Anharmonic zero-point energy of the trichlorosilyl radical

In dimensionless normal coordinates q ∈ ℝ⁶, without rotational and Coriolis terms, model the trichlorosilyl radical (SMILES Cl[Si](Cl)Cl) by H = Σωᵢ(pᵢ² + qᵢ²)/2 + V₃ + V₄ + 0.02Σqᵢ⁶, with pᵢ = −i∂ᵢ. In cm⁻¹, ω₁ = 564 (Si–Cl stretch), ω₂ = 564 (Si–Cl stretch), ω₃ = 454 (Si–Cl stretch), ω₄ = 235 (bend), ω₅ = 160 (bend) and ω₆ = 160 (bend), and

V₃ = −14(q₁³ + q₃²q₄) − 43(q₁²q₃ + q₂²q₃) + 42q₁q₂² + 15q₁q₃q₅ − 15q₂q₃q₆ − 10q₂q₅q₆ − 7.5q₃³ − 4.4(q₄q₅² + q₄q₆²) + 5.8q₅q₆²,
V₄ = 0.92(q₁⁴ + q₂⁴) + 1.8q₁²q₂² + 2.5(q₁²q₃² + q₂²q₃²) − 1.5(q₁²q₄² + q₂²q₄²) − 0.37(q₁²q₅² + q₂²q₆²) − 1.8(q₁²q₆² + q₂²q₅²) − 6.4q₁q₂²q₃ − 0.24q₃²q₄² − 0.54(q₃²q₅² + q₃²q₆²) + 0.036q₄⁴ + 0.23(q₄²q₅² + q₄²q₆²) + 0.14(q₅⁴ + q₆⁴) + 0.28q₅²q₆².

These are the leading terms, rounded, of a fit to B3LYP/def2-TZVPP gradients (dropping the other terms can break the symmetry), and the sextic wall is added by hand. Bound the lowest eigenvalue E. All claims are about this model, not about experiment.

Bounds, including any figure marked "at least", are rounded outwards (lower ones down, upper ones up), and the threshold for t is rounded up. Widths and percentages come from the printed numbers.

The wall is needed. Without it, the potential along q = t(0, 0, 1, 1, 0, 0) is 344.5t² − 21.5t³ − 0.204t⁴, negative beyond t = 14.2, so a wave packet moved out there has arbitrarily low energy.

The harmonic ground state has energy 1068.5, plus ¾(1.84 + 0.036 + 0.28) + ¼(1.8 + 5 − 3 − 0.74 − 3.6 − 0.24 − 1.08 + 0.46 + 0.28) = 1.337 from V₄ and 0.225 from the wall. So E ≤ 1070.062. At second order, V₃'s mean slopes lower this by 54.25²/908 + 11.4²/470 + 2.9²/320 = 3.54405, and its three-quantum states by 1.10260 (0.29219 from q₁²q₃). The result, 1065.41535, is no bound.

For polynomials Wᵢ(q), ‖(∂ᵢ + Wᵢ)ψ‖² ≥ 0 says that pᵢ² ≥ ∂ᵢWᵢ − Wᵢ². So E ≥ L if the potential plus Σωᵢ(∂ᵢWᵢ − Wᵢ²)/2 − L is a sum of squares. A semidefinite program finds W and Gram matrices of sizes 50 and 34, which are then made exact and checked. The slack is the distance from L to the best upper bound, 1065.409, relative to the 4.65 by which the harmonic state lies above that.

terms in Wᵢ | coefficients | L | slack | time
linear | 24 | 731.0 | 7190% | 1.3 s
linear, and qᵢ², qᵢ³ | 34 | 954.7 | 2380% | 0.95 s
any quadratic (without qᵢ³) | 92 | 1019.8 | 981% | 1.2 s
cubic in qᵢ and one other mode | 132 | 1053.3 | 260% | 1.2 s
any cubic | 268 | 1065.05 | 7.7% | 3.1 s

Ritz's method gives E ≤ 1066.53 with up to 2 quanta (28 states), 1065.413 with up to 4 quanta (210 states) and 1065.409 with up to 6 quanta (924 states). Up to 10 quanta change none of these digits.

The last certificate's largest terms are

W₁ ≈ 0.997q₁ − 0.052q₁q₃ − 0.025q₁² + 0.014q₂²
W₂ ≈ 1.001q₂ + 0.06q₁q₂ − 0.059q₂q₃ − 0.01q₅q₆
W₃ ≈ 0.998q₃ − 0.085 − 0.03q₁² − 0.023q₃q₄
W₄ ≈ 0.999q₄ − 0.028 − 0.016q₃² + 0.01q₁q₃
W₅ ≈ 0.998q₅ + 0.026q₁q₃ + 0.023 − 0.016q₄q₅
W₆ ≈ 0.998q₆ − 0.034q₂q₃ + 0.024q₅q₆ + 0.022q₁q₂

To first order, −43q₁²q₃ calls for 2·(−43)/1582 = −0.054 as the coefficient of q₁q₃ in W₁; the optimum has −0.052. The dual program is a relaxation: it minimizes the energy over moments of q that obey just these inequalities. The next table gives the fall in L when one Wᵢ alone is kept linear, and uncertified moments for linear W / cubic W / the best Ritz state.

mode | loss | ⟨q⟩ | ⟨q²⟩ | ⟨q⁴⟩
1 (564) | 31 | 0.002 / 0.001 / 0.001 | 0.718 / 0.505 / 0.504 | 30.48 / 0.73 / 0.76
2 (564) | 15 | 0 | 0.798 / 0.504 / 0.504 | 30.23 / 0.68 / 0.76
3 (454) | 14 | 0.067 / 0.121 / 0.120 | 0.849 / 0.519 / 0.518 | 40.51 / 0.77 / 0.81
4 (235) | 0.084 | 0.106 / 0.050 / 0.050 | 0.920 / 0.505 / 0.505 | 25.91 / 0.77 / 0.76
5 (160) | 0.11 | −0.022 / −0.019 / −0.018 | 0.905 / 0.503 / 0.503 | 32.09 / 0.76 / 0.76
6 (160) | 0.10 | 0 | 0.828 / 0.504 / 0.503 | 33.97 / 0.76 / 0.76

Of the first row's slack, the second row (one-mode terms) removes 67%, and the fourth (those and pairs of modes) 96%. For this model of the trichlorosilyl radical, 1065.05 ≤ E ≤ 1065.409, a width of 0.034% of E. The harmonic value 1068.5 is too high by at least 3.0, and the second-order one is too high by at least 0.0063. With the wall raised from 0.02, the same methods give [1065.47, 1065.88] (width 0.41) at 0.06 and [1066.50, 1067.48] (width 0.98) at 0.2.

Gaps and ratios use the printed bounds unless stated. Intermediate decimals and uncertified values are each rounded from full precision. The final lower bound is the row 'any cubic', and needs its whole certificate, not just the terms printed.